The order of the low levels of two electrons on three charges 3/2 (line, R = 1 bohr)

Two electrons move in the continuum around fixed point charges: X(1), X(2) and X(3) lie on a line in that order, with spacing R, where R = 1. In atomic units Ĥ = h₁ + h₂ + 1/r₁₂, with h = −∇²/2 − (3/2)/r_X(1) − (3/2)/r_X(2) − (3/2)/r_X(3). Energies omit the Coulomb energy among the centres, 2·(9/4)/1 + (9/4)/2 = 5.625. The point group is D∞h, of whose rotations about the z axis only multiples of 45° are used to sort the states. Levels are numbered 1¹Σg⁺, 2¹Σg⁺, … in each sector. How much of their order can be proved?

Bounds are rounded outwards (lower ones down, upper ones up). Gaps come from the printed numbers.

The states of h below −0.49 are counted by the eigenvalues above 1 of its Birman–Schwinger kernel. Expanding that in 1518 Sturmians, with a bound on the rest, shows that eigenvalue number 31 is at most 0.958, so there are only 30: 6×σg + 4×σu + 4×πu + 2×πg + 2×δg + δu + φu. Gaussian orbitals |i⟩ approximate those, and 3×σg + πg + δg + 2×σu + 2×πu more allow for correlation. Bounds on their residuals prove h ≥ Σ eᵢ|i⟩⟨i| − 0.49(1 − P), where P projects on all 43. These are the main ones used below, with their radius about the centre of charge, their mean inverse distance from each kind of centre (which shows where they sit) and their e:

orbital | √⟨r²⟩ | ⟨1/r_X(1)⟩ | ⟨1/r_X(2)⟩ | e
1σg | 0.907 | 1.08 | 1.71 | −4.055
1σu | 1.31 | 1.23 | 0.93 | −2.870
1πu | 1.68 | 0.64 | 0.77 | −1.849
2σg | 1.91 | 0.77 | 0.99 | −1.741
3σg | 2.3 | 0.62 | 0.55 | −1.351
1πg | 2.5 | 0.50 | 0.49 | −1.144
2σu | 3.1 | 0.47 | 0.43 | −1.136
1δg | 2.8 | 0.40 | 0.43 | −1.003
2πu | 3.7 | 0.35 | 0.39 | −0.918
4σg | 4.0 | 0.35 | 0.43 | −0.857

Without repulsion a configuration has its bare energy, the sum of its e. A state with an electron outside P is only known to lie above −4.055 − 0.49 = −4.545, a ceiling on every bound from these orbitals. Bazley's projection restores part of the repulsion: by Cauchy–Schwarz, 1/r₁₂ is at least the operator that is (Q r₁₂ Q)⁻¹ on a set Q of configurations and 0 elsewhere, so that replacement lowers every level. Here Q holds all 1849 products, and the true Ĥ in the same space gives upper bounds (26 s). Each gap is relative to the level's distance below the one-electron ion at −4.053.

level | leading configuration (uncertified) | its bare energy | lower | upper | gap
1¹Σg⁺ | (1σg)² 96% | −4.055 − 4.055 = −8.110 | −7.118 | −7.070 | 1.6%
1³Σu⁺ | 1σg 1σu 99% | −4.055 − 2.870 = −6.925 | −6.292 | −6.282 | 0.45%
1¹Σu⁺ | 1σg 1σu 96% | −4.055 − 2.870 = −6.925 | −5.964 | −5.910 | 2.9%
1³Πu | 1σg 1πu 97% | −4.055 − 1.849 = −5.904 | −5.320 | −5.310 | 0.80%
1³Σg⁺ | 1σg 2σg 93% | −4.055 − 1.741 = −5.796 | −5.245 | −5.235 | 0.85%
1¹Πu | 1σg 1πu 92% | −4.055 − 1.849 = −5.904 | −5.234 | −5.211 | 2.0%
2¹Σg⁺ | 1σg 2σg 67% | −4.055 − 1.741 = −5.796 | −5.167 | −5.129 | 3.5%
3¹Σg⁺ | 1σg 3σg 53% | −4.055 − 1.351 = −5.406 | −5.025 | −5.011 | 1.5%
2³Σg⁺ | 1σg 3σg 90% | −4.055 − 1.351 = −5.406 | −4.922 | −4.910 | 1.4%
2³Σu⁺ | 1σg 2σu 94% | −4.055 − 1.136 = −5.191 | −4.828 | −4.819 | 1.2%
4¹Σg⁺ | 1σg 3σg 36% | −4.055 − 1.351 = −5.406 | −4.804 | −4.767 | 5.2%
2¹Σu⁺ | 1σg 2σu 88% | −4.055 − 1.136 = −5.191 | −4.803 | −4.784 | 2.6%
1³Πg | 1σg 1πg 92% | −4.055 − 1.144 = −5.199 | −4.774 | −4.763 | 1.5%
1¹Πg | 1σg 1πg 90% | −4.055 − 1.144 = −5.199 | −4.772 | −4.760 | 1.7%
1³Δg | 1σg 1δg 91% | −4.055 − 1.003 = −5.058 | −4.687 | −4.677 | 1.6%
1¹Δg | 1σg 1δg 90% | −4.055 − 1.003 = −5.058 | −4.685 | −4.674 | 1.8%
2³Πu | 1σg 2πu 87% | −4.055 − 0.918 = −4.973 | −4.655 | −4.645 | 1.7%
2¹Πu | 1σg 2πu 78% | −4.055 − 0.918 = −4.973 | −4.633 | −4.618 | 2.7%
3³Σg⁺ | 1σg 4σg 85% | −4.055 − 0.857 = −4.912 | −4.617 | −4.607 | 1.8%
5¹Σg⁺ | 1σg 4σg 60% | −4.055 − 0.857 = −4.912 | −4.587 | −4.566 | 4.1%

The same calculation puts every other level at −4.545 or above, so exactly 7·1 + 4·2 + 5·3 + 4·6 = 54 states lie lower, counting each level's spin and spatial degeneracy. The proved order is 1¹Σg⁺ < 1³Σu⁺ < 1¹Σu⁺ < 1³Πu < 1³Σg⁺ < 1¹Πu < 2¹Σg⁺ < 3¹Σg⁺ < 2³Σg⁺ < 2³Σu⁺ < {4¹Σg⁺, 2¹Σu⁺, 1³Πg, 1¹Πg} < {1³Δg, 1¹Δg} < 2³Πu < 2¹Πu < 3³Σg⁺ < 5¹Σg⁺, with chains of overlapping enclosures in braces. Within braces, 2¹Σu⁺ lies below 1³Πg and 1¹Πg. Repulsion puts 1³Σg⁺ below 1¹Πu, although 1σg 2σg starts 0.108 above 1σg 1πu.

Separate Temple–Lehmann bounds with correlated Gaussians narrow 1¹Σg⁺ to [−7.07425505, −7.07425279], 1³Σu⁺ to [−6.28316641, −6.28316317], 1¹Σu⁺ to [−5.91592849, −5.91592053], 2¹Σg⁺ to [−5.13543, −5.13482], 3¹Σg⁺ to [−5.01491, −5.01421] and 4¹Σg⁺ to [−4.7775, −4.7745]. That sharpens the order to 1¹Σg⁺ < 1³Σu⁺ < 1¹Σu⁺ < 1³Πu < 1³Σg⁺ < 1¹Πu < 2¹Σg⁺ < 3¹Σg⁺ < 2³Σg⁺ < 2³Σu⁺ < 2¹Σu⁺ < 4¹Σg⁺ < {1³Πg, 1¹Πg} < {1³Δg, 1¹Δg} < 2³Πu < 2¹Πu < 3³Σg⁺ < 5¹Σg⁺.

Where one configuration makes up at least half of both a triplet and a singlet of the same symmetry, the best of these enclosures test Hund's rule. The means are those of the pure configuration in each spin:

configuration | levels | ⟨r₁₂⟩ | ⟨1/r₁₂⟩ | singlet − triplet | lower level
1σg 1σu | 1³Σu⁺, 1¹Σu⁺ | 1.74, 1.19 | 0.663, 1.11 | [0.36723468, 0.36724588] | triplet
1σg 1πu | 1³Πu, 1¹Πu | 1.87, 1.66 | 0.625, 0.782 | [0.076, 0.109] | triplet
1σg 2σg | 1³Σg⁺, 2¹Σg⁺ | 1.96, 1.86 | 0.605, 0.842 | [0.09957, 0.11018] | triplet
1σg 3σg | 2³Σg⁺, 3¹Σg⁺ | 2.29, 2.27 | 0.516, 0.570 | [−0.10491, −0.09221] | singlet
1σg 2σu | 2³Σu⁺, 2¹Σu⁺ | 3.01, 3.00 | 0.395, 0.443 | [0.016, 0.044] | triplet
1σg 1πg | 1³Πg, 1¹Πg | 2.48, 2.47 | 0.475, 0.502 | [−0.009, 0.014] | undecided
1σg 1δg | 1³Δg, 1¹Δg | 2.80, 2.80 | 0.415, 0.425 | [−0.008, 0.013] | undecided
1σg 2πu | 2³Πu, 2¹Πu | 3.54, 3.51 | 0.350, 0.389 | [0.012, 0.037] | triplet
1σg 4σg | 3³Σg⁺, 5¹Σg⁺ | 3.86, 3.85 | 0.326, 0.376 | [0.020, 0.051] | triplet